Bounds from closed walks for the attractive Hubbard model on a chain with four-rings and five sites per cell at n = 1

Spin-½ electrons move on an infinite one-dimensional lattice with sites A, B, C, D and E in each cell. Each cell's bonds, with the far end's cell offset in brackets, are of three types:
  α: B–C, C–D, B–C(1), C–D(1), with t = 1
  β: B–E, E–D(1), with t = 1
  γ: A–E, with t = 2
Coordination numbers are 1 for A, 3 for B, D and E, and 4 for C.

  H = −Σ_bonds t T_ij + Σ_sites U d_i,

with T_ij = Σ_σ (c†_iσ c_jσ + h.c.), n_i = n_i↑ + n_i↓ and d_i = n_i↑ n_i↓. Here U = −8. There is n = 1 electron per site, and e is the ground-state energy per site. What do closed walks prove about e and ⟨d⟩?

Bounds are rounded outwards (lower ones down, upper ones up). Gaps come from the printed bounds, as does the percentage after “at least”, which is rounded down.

The Langer–Mattis bound. The lattice is bipartite, with A, B and D on one side and C and E on the other, so averaging over particle–hole conjugation makes every ⟨n_iσ⟩ = ½. Then b_iσ = (2n_i,−σ − 1)c_iσ has {b, b†} = 1 and ⟨{c, b†}⟩ = 0, so c and b obey Pauli's principle as two orbitals would. Since d = (c†b + b†c)/4 + n_σ/2, H is quadratic in them apart from U/4 per site, and a level ε of the hopping matrix gives the block [[ε, −1], [−1, 0]] for each spin. Filling the negative levels gives
  e ≥ −2 − avg √(ε² + 4),
where avg is the mean over that matrix's spectrum. The Fermi sea in a staggered potential ±Δ, averaged over its sign, has ⟨d_i⟩ = ¼ + m_i², m_i being its staggered shift of ⟨n_i↑⟩. With |U|m² ≥ 2Δm − Δ²/|U|,
  e ≤ −2 + Δ²/8 − avg √(ε² + Δ²).

At wave number k the levels solve ε⁵ − (10 + 4 cos k)ε³ + (16 + 16 cos k)ε = 0. Let w count the walks of j steps to each site, weighted by the product of their t. Then Σw², averaged over the start, is M_2j = avg ε^2j.
  From A, by j:
    1: 2 on E. Σw² = 4.
    2: 4 on A; 2 on B, D(1). Σw² = 24.
    3: 12 on E; 4 on C, C(1). Σw² = 176.
    4: 24 on A; 20 on B, D(1); 4 on B(−1), D, B(1), D(2). Σw² = 1440.
    5: 88 on E; 48 on C, C(1); 8 on C(−1), E(−1), E(1), C(2). Σw² = 12608.
    6: 184 on B, D(1); 176 on A; 64 on B(−1), D, B(1), D(2); 16 on A(−1), A(1); 8 on B(−2), D(−1), B(2), D(3). Σw² = 115840.
  From B (and likewise D), by j:
    1: 1 on C, E, C(1). Σw² = 3.
    2: 3 on B, D(1); 2 on A; 1 on B(−1), D, B(1), D(2). Σw² = 26.
    3: 10 on E; 8 on C, C(1); 2 on C(−1), E(−1), E(1), C(2). Σw² = 244.
    4: 26 on B, D(1); 20 on A; 12 on B(−1), D, B(1), D(2); 4 on A(−1), A(1); 2 on B(−2), D(−1), B(2), D(3). Σw² = 2376.
    5: 92 on E; 76 on C, C(1); 32 on E(−1), E(1); 28 on C(−1), C(2); 4 on C(−2), E(−2), E(2), C(3). Σw² = 23696.
  From C, by j:
    1: 1 on B(−1), B, D, D(1). Σw² = 4.
    2: 4 on C; 2 on C(−1), E(−1), E, C(1). Σw² = 32.
    3: 8 on B(−1), B, D, D(1); 4 on A(−1), A; 2 on B(−2), D(−1), B(1), D(2). Σw² = 304.
    4: 32 on C; 24 on E(−1), E; 20 on C(−1), C(1); 4 on C(−2), E(−2), E(1), C(2). Σw² = 3040.
    5: 76 on B(−1), B, D, D(1); 48 on A(−1), A; 28 on B(−2), D(−1), B(1), D(2); 8 on A(−2), A(1); 4 on B(−3), D(−2), B(2), D(3). Σw² = 31040.
  From E, by j:
    1: 2 on A; 1 on B, D(1). Σw² = 6.
    2: 6 on E; 2 on C, C(1). Σw² = 44.
    3: 12 on A; 10 on B, D(1); 2 on B(−1), D, B(1), D(2). Σw² = 360.
    4: 44 on E; 24 on C, C(1); 4 on C(−1), E(−1), E(1), C(2). Σw² = 3152.
    5: 92 on B, D(1); 88 on A; 32 on B(−1), D, B(1), D(2); 8 on A(−1), A(1); 4 on B(−2), D(−1), B(2), D(3). Σw² = 28960.
    6: 360 on E; 248 on C, C(1); 80 on E(−1), E(1); 72 on C(−1), C(2); 8 on C(−2), E(−2), E(2), C(3). Σw² = 276032.
Carried on to j = 6, this gives M_2 = (4 + 2 × 3 + 4 + 6)/5 = 4, M_4 = (24 + 2 × 26 + 32 + 44)/5 = 30.4, M_6 = (176 + 2 × 244 + 304 + 360)/5 = 265.6, M_8 = (1440 + 2 × 2376 + 3040 + 3152)/5 = 2476.8, M_10 = 24000 and M_12 = 238720.

In x = ε², the square root has negative even derivatives and positive odd ones. So Gauss's quadrature overestimates its mean, and Radau's, with an extra node at x = 0, underestimates it.
  One Gauss node, at M_2: e ≥ −2 − √(4 + 4) ≥ −4.8285.
  One Radau node, at M_4/M_2 = 7.6 with weight M_2²/M_4 = 10/19, and Δ = 3.6: −2 + 1.62 − (9/19) × 3.6 − (10/19)√(7.6 + 12.96) gives e ≤ −4.4717.
More nodes are zeros of the orthogonal polynomials P_(j+1) = εP_j − a_j P_(j−1), with a_j = 4, 3.6, 2.4, 88/27, 760/297, 6189/1672. Each sum is of weight × square root, and its bound is certified from unrounded values.
  Gauss, to M_6: 5x² − 50x + 48 = 0 at 1.07572 and 8.92428; 0.62741 × 2.25294 + 0.37259 × 3.59504 ≈ 2.75299, so e ≥ −4.7530.
  Radau, to M_8, Δ = 3.6: 27x² − 358x + 928 = 0 at 3.53421 and 9.72505; 0.34138 × 3.60000 + 0.38850 × 4.06131 + 0.27012 × 4.76288 ≈ 4.09334, so e ≤ −4.4733.
  Gauss, to M_10: 99x³ − 1566x² + 5936x − 2432 = 0 at 0.46509, 5.20464 and 10.14846; 0.47514 × 2.11308 + 0.31301 × 3.03391 + 0.21185 × 3.76144 ≈ 2.75051, so e ≥ −4.7506.
  Radau, to M_12, Δ = 3.6: 152x³ − 2967x² + 16574x − 23072 = 0 at 2.09078, 6.88614 and 10.54281; 0.28613 × 3.60000 + 0.30867 × 3.87953 + 0.25086 × 4.45490 + 0.15434 × 4.84797 ≈ 4.09335, so e ≤ −4.4733.
Walks of 16, 24 or 32 steps give −4.7504 ≤ e ≤ −4.4733, in <0.1 s. By Radau's rule the lower formula is at most −4.7503.

Anderson's bound instead spreads one cell of H − μN over equivalent terms of an operator h on the sites A0 B0 C0 E0 C1 D1, numbered from 1, and takes its lowest level over all particle numbers. Sites are named by position, so B1 is site B of cell 1. The best weights, at μ = −4, round to
  h = −4(T_23 + T_25 + T_36 + T_56)/4 − 2(T_24 + T_46)/2 − 2 T_14 − 8 d_1 − 16(d_2 + d_6)/2 − 8(d_3 + d_5)/2 − 8 d_4 + 4 n_1 + 8(n_2 + n_6)/2 + 4(n_3 + n_5)/2 + 4 n_4.
With 0, 1, 2, … electrons the lowest levels are about 0.00, 0.50, −2.06, −1.32, −3.24, −1.96, −3.559, −1.96, −3.24, −1.32, −2.06, 0.50, 0.00. The proved minimum gives e ≥ [−3.5588 − 4 × 5]/5 ≥ −4.7118.
Below, U varies, and the best bounds' gap is relative to U/2 minus the upper bound.
U | Langer–Mattis | cluster | upper bound | gap
−2 | −2.2963 | −2.3296 | −2.1734 | 10%
−4 | −3.0583 | −3.0575 | −2.8244 | 28%
−8 | −4.7504 | −4.7118 | −4.4733 | 50%
−16 | −8.4527 | −8.4061 | −8.2464 | 65%
−32 | −16.2431 | −16.2118 | −16.1245 | 70%
The cluster is better at U = −4, −8, −16 and −32. At large |U| the two formulas tend to U/2 − 8/|U| and U/2 − 4/|U|.

At U = −8, a matrix-product state of bond dimension 100 improves the upper bound to −4.6094, so at least 49% of the gap between the two 32-step bounds lies on the upper side. Thus −4.7118 ≤ e ≤ −4.6094. The lower bound comes from the cluster, as worked above. Since e is concave in U with slope ⟨d⟩, the chord to U = −4 gives ⟨d⟩ ≥ (−3.0575 + 4.6094)/4 ≥ 0.387, and that to U = −16 gives ⟨d⟩ ≤ (−4.6094 + 8.4061)/8 ≤ 0.475. Uncertified, the lower formula's slope is 0.442, and the best trial state has 0.442.